Closed-form bounds for a C₂₄H₁₆ hydrocarbon with five hexagons in the Hubbard model

The molecule is C₂₄H₁₆, with the SMILES C=C1C=CC2=CC3=CC=CC4=CC(C5=CC=CC=C5)=CC(=C43)C2=C1. Its 24 carbons, numbered in that order, have one π orbital each, and the 28 bonds are 1–2–…–19, 20–21–22, 23–24, 2–24, 5–23, 7–22, 11–22, 13–20, 14–19 and 21–23. The Hamiltonian is H = −t Σ hᵢⱼ + U Σ nᵢ↑nᵢ↓, where hᵢⱼ = Σσ (c†ᵢσ cⱼσ + h.c.) hops along a bond. Here t = 1 and U = 3, so energies are in units of t.

We bracket E₀, the lowest energy of this finite lattice model with 24 π electrons, from the bond graph and its spectrum. Working figures are rounded, while bounds come from interval arithmetic.

Bounds are rounded outwards (lower ones down, upper ones up), and working figures to the nearest. Gaps and percentages come from the printed bounds, and a percentage after “at least” is rounded down.

The graph is bipartite, with the 12 atoms 1, 3, 5, 7, 9, 11, 13, 15, 17, 19, 21 and 24 on one sublattice and 12 on the other, so by Lieb's theorem the ground state has spin 0. Its adjacency matrix A has no zero eigenvalues, and the eigenvalues are ±x, where y = x² solves y¹² − 28y¹¹ + 337y¹⁰ − … + 36 = 0. So x = 2.55101, 2.21752, 2.08185, 1.74966, 1.62366, 1.36468, 1.18768, 1.06192, 1, 0.80973, 0.67096 and 0.19178. Dropping the repulsion gives E₀ ≥ −2Σx ≥ −33.021.

Langer and Mattis's bound splits H − 18 by spin, into two copies of Tσ + 0.75Σsᵢ(nᵢσ − ½), where Tσ is one spin's hopping and sᵢ = 2nᵢ,−σ − 1 = ±1 is conserved. With s the diagonal matrix of those signs, each is at least −½tr√(A² + 0.5625 − 0.75(As + sA)). Changing sign on one sublattice reverses only the last term, so by concavity it can be dropped:
E₀ ≥ 18 − tr√(A² + 0.5625) ≈ 18 − 2(2.6590 + 2.3409 + 2.2128 + 1.9036 + 1.7885 + 1.5572 + 1.4047 + 1.3001 + 1.2500 + 1.1037 + 1.0063 + 0.7741) = −20.6018, and the certified bound is E₀ ≥ −20.602.

Counting closed walks avoids the eigenvalues. From tr A² = 56, Jensen's inequality gives E₀ ≥ 18 − 24√(7/3 + 0.5625) ≥ −22.842. The graph has 28 bonds, 41 two-bond paths, 59 three-bond paths, nine three-armed stars and five 6-cycles, so tr A⁴ = 2×28 + 4×41 = 220 and tr A⁶ = 2×28 + 12×41 + 6×59 + 12×9 + 12×5 = 1070. The Gauss rule with these moments of y = x² has nodes at the roots of 134y² − 835y + 720, 1.0338 and 5.1976, with weights 16.5094 and 7.4906. It can only overestimate √(y + 0.5625), whose fourth derivative is negative, so E₀ ≥ −20.837, which recovers 90% of the 2.240 that Jensen lost.

For upper bounds, let the two spins fill the negative levels of −A with opposite staggered potentials ±Δ. At Δ = 0.9, with ω = √(x² + Δ²), each eigenvalue ±x contributes −x²/ω to the hopping energy and Δ/ω to the total staggered moment.

x | eigenvalues | ω | x²/ω | Δ/ω
2.55101 | 2 | 2.7051 | 2.4057 | 0.3327
2.21752 | 2 | 2.3932 | 2.0547 | 0.3761
2.08185 | 2 | 2.2681 | 1.9109 | 0.3968
1.74966 | 2 | 1.9676 | 1.5559 | 0.4574
1.62366 | 2 | 1.8564 | 1.4201 | 0.4848
1.36468 | 2 | 1.6347 | 1.1393 | 0.5506
1.18768 | 2 | 1.4902 | 0.9466 | 0.6039
1.06192 | 2 | 1.3920 | 0.8101 | 0.6466
1.00000 | 2 | 1.3454 | 0.7433 | 0.6689
0.80973 | 2 | 1.2106 | 0.5416 | 0.7434
0.67096 | 2 | 1.1226 | 0.4010 | 0.8017
0.19178 | 2 | 0.9202 | 0.0400 | 0.9780

The hopping energy is −27.9384, and the moment per atom is m = 0.58674. Each atom's double occupancy is (1 − mᵢ²)/4, and uneven moments only lower the total, so this spin-density wave's repulsion is at most 18(1 − m²) ≈ 11.8033, and E₀ ≤ −16.135. A self-consistent unrestricted determinant reaches −16.234, with |n↑ − n↓| = 0.82 (1), 0.63 (6, 24), 0.62 (12), 0.61 (3, 20), 0.60 (4, 8, 10), 0.58 (15, 19), 0.57 (9, 17), 0.56 (16, 18), 0.49 (13), 0.48 (2, 14, 21, 23), 0.47 (5, 22) and 0.46 (7, 11) on the atoms in brackets.

The free determinant Φ can also be mixed with Σ(nᵢ↑ − ½)(nᵢ↓ − ½)Φ. Φ's bond orders pᵢⱼ = (sign A)ᵢⱼ run from 0.369 on 13–14 to 0.801 on 3–4. Before rounding, they have Σp⁴ = 4.094 over all pairs and Σp³ = 6.240 over bonds. By Wick's theorem the new state has norm² v = (24 + 2×4.094)/16 = 2.012, and lies (33.021 + 2×6.240)/(4v) = 5.654 above Φ. This two-state mixture has about −15.021 + 2.827 − √(2.827² + 9v), and gives E₀ ≤ −17.302.

A product of singlets puts the six-electron ground state on the hexagons {2, 3, 4, 5, 23, 24}, {7, 8, 9, 10, 11, 22} and {14, 15, 16, 17, 18, 19} (at most −4.4333 each) and the two-electron one on 12–13 and 20–21 (1.5 − √6.25 = −1.0000 each), and leaves one electron on each of atoms 1 and 6. The other eight bonds average to zero, so E₀ ≤ −15.299.

With the two-state mixture, −20.602 ≤ E₀ ≤ −17.302, a gap of 19% of that state's binding energy from separate atoms. A matrix-product state of bond dimension 200 reaches −18.698, so at least 42% of that gap is on the upper side. The ground state is also a trial state at any other U′, with energy E₀ + (U′ − 3)D, where D = Σ⟨nᵢ↑nᵢ↓⟩. Langer and Mattis's bound is −27.807 at U′ = 1 and −13.588 at U′ = 6.5, so (−13.588 + 18.698)/3.5 ≤ D ≤ (−18.698 + 27.807)/2. The mean double occupancy D/24 therefore lies between 0.060 and 0.190.